Driven two-photon Jaynes–Cummings model: which of two sectors lies lower

A doublet (σz = ±1, σ₊ = σ₋† = |↑⟩⟨↓|) couples to an untruncated oscillator a. In units of a's quantum,
H = a†a + 0.25σz + 0.4(a²σ₊ + a†²σ₋) + 0.5(σ₊ + σ₋).
E₁ is the lowest energy among the states that H connects to |0,↓⟩ (no quanta), and E₂ the same for |1,↓⟩. Enclose E₂ − E₁.

Bounds are rounded outwards (lower ones down, upper ones up), and pivots are rounded down. Gaps come from the printed numbers.

First sector. a²σ₊ annihilates |0,↓⟩, and σ₊ and a†²σ₋ alternately generate |0,↓⟩, |0,↑⟩, |2,↓⟩, |2,↑⟩, |4,↓⟩, …. In this chain d(n) = ⟨n|H|n⟩ and β(n) = ⟨n−1|H|n⟩², counting sites from 0.
|2j,↓⟩: d(2j) = 2j − 0.25, β(2j) = 0.16(2j)(2j−1).
|2j,↑⟩: d(2j+1) = 2j + 0.25, β(2j+1) = 0.25.
Thus d = −0.25, 0.25, 1.75, 2.25, 3.75, 4.25, 5.75, 6.25, … and β = 0, 0.25, 0.32, 0.25, 1.92, 0.25, 4.8, 0.25, ….

Second sector. a²σ₊ annihilates |1,↓⟩, and σ₊ and a†²σ₋ alternately generate |1,↓⟩, |1,↑⟩, |3,↓⟩, |3,↑⟩, |5,↓⟩, ….
|2j+1,↓⟩: d(2j) = (2j+1) − 0.25 = 2j + 0.75, β(2j) = 0.16(2j+1)(2j).
|2j+1,↑⟩: d(2j+1) = (2j+1) + 0.25 = 2j + 1.25, β(2j+1) = 0.25.
Thus d = 0.75, 1.25, 2.75, 3.25, 4.75, 5.25, 6.75, 7.25, … and β = 0, 0.25, 0.96, 0.25, 3.2, 0.25, 6.72, 0.25, ….

In the first sector, ψ = (20, −14, 4, −1) has Σψ² = 613 and Σdψ² = −100 + 49 + 28 + 2.25 = −20.75, and the links subtract 2(280√0.25 + 56√0.32 + 4√0.25) ≥ 347.35, so ⟨H⟩ ≤ (−20.75 − 347.35)/613 ≤ −0.6. For any weight q > 0, a link can lower the energy by at most qψ(n)² + (β/q)ψ(n−1)², by a completed square. So H ≥ diag R, with R(n) = d(n) − q(n) − β(n+1)/q(n+1) and q(0) = 0. In the second sector, q(2j) = 0.8(2j+1) and q(2j+1) = 0.8 give, for n ≥ 1,
R(2j) = 2j + 0.75 − 0.8(2j+1) − 0.3125 = 0.4j − 0.3625,
R(2j+1) = 2j + 1.25 − 0.8 − 0.2(2j+2) = 1.6j + 0.05.
Beyond site 3, R(n) ≥ R(4) = 0.4375 ≥ x = 0.292, so there the pivots of H − x, eliminated inwards by p(n) = d(n) − x − β(n+1)/p(n+1), are at least q(n). From q(4) = 4, rounding down:
p(3): 2.958 − 3.2/4 → 2.158
p(2): 2.458 − 0.25/2.158 → 2.342
p(1): 0.958 − 0.96/2.342 → 0.548
p(0): 0.458 − 0.25/0.548 → 0.001
All are positive, so E₂ ≥ 0.292 > −0.6 ≥ E₁.

Conversely, for E₂, ψ = (20, −18, 8, −1) has Σψ² = 789 and Σdψ² = 300 + 405 + 176 + 3.25 = 884.25, and the links subtract 2(360√0.25 + 144√0.96 + 8√0.25) ≥ 650.18, so ⟨H⟩ ≤ (884.25 − 650.18)/789 ≤ 0.297. For E₁, q(2j) = 0.8(2j) and q(2j+1) = 0.8 give
R(2j) = 2j − 0.25 − 0.8(2j) − 0.3125 = 0.4j − 0.5625,
R(2j+1) = 2j + 0.25 − 0.8 − 0.2(2j+1) = 1.6j − 0.75.
Beyond site 3, R(n) ≥ R(4) = 0.2375 ≥ x = −0.604, and from q(4) = 3.2:
p(3): 2.854 − 1.92/3.2 → 2.254
p(2): 2.354 − 0.25/2.254 → 2.243
p(1): 0.854 − 0.32/2.243 → 0.711
p(0): 0.354 − 0.25/0.711 → 0.002
Hence 0.892 ≤ E₂ − E₁ ≤ 0.297 + 0.604 = 0.901.

With more digits, and the two gaps' sum relative to the splitting of about 0.895:
last site kept | E₁ | E₂ | both gaps/splitting | decided | time
1 | [−0.623, −0.559] | [0.03, 0.45] | 0.54 | yes | 5 ms
2 | [−0.6070, −0.6001] | [0.277, 0.302] | 0.036 | yes | 4 ms
3 | [−0.60234, −0.60185] | [0.2929, 0.2953] | 0.0032 | yes | 5 ms
4 | [−0.602212, −0.602180] | [0.29306, 0.29327] | 2.7e-4 | yes | 6 ms
5 | [−0.6021866, −0.6021853] | [0.2932255, 0.2932354] | 1.3e-5 | yes | 4 ms
So 0.895410 ≤ E₂ − E₁ ≤ 0.895422 from the last row, against 1 without the coupling. The last row's upper states have ⟨a†a⟩ ≈ 0.0432 and ⟨σz⟩ ≈ −0.349, against ⟨a†a⟩ ≈ 1.16 and ⟨σz⟩ ≈ −0.153 (uncertified).

With the couplings scaled by λ:
λ | E₂ − E₁
0.25 | [0.998, 0.999]
0.5 | [0.986, 0.987]
0.75 | [0.952, 0.953]
1 | [0.895, 0.896]
1.25 | [0.820, 0.821]
1.5 | [0.729, 0.730]
2 | [0.496, 0.497]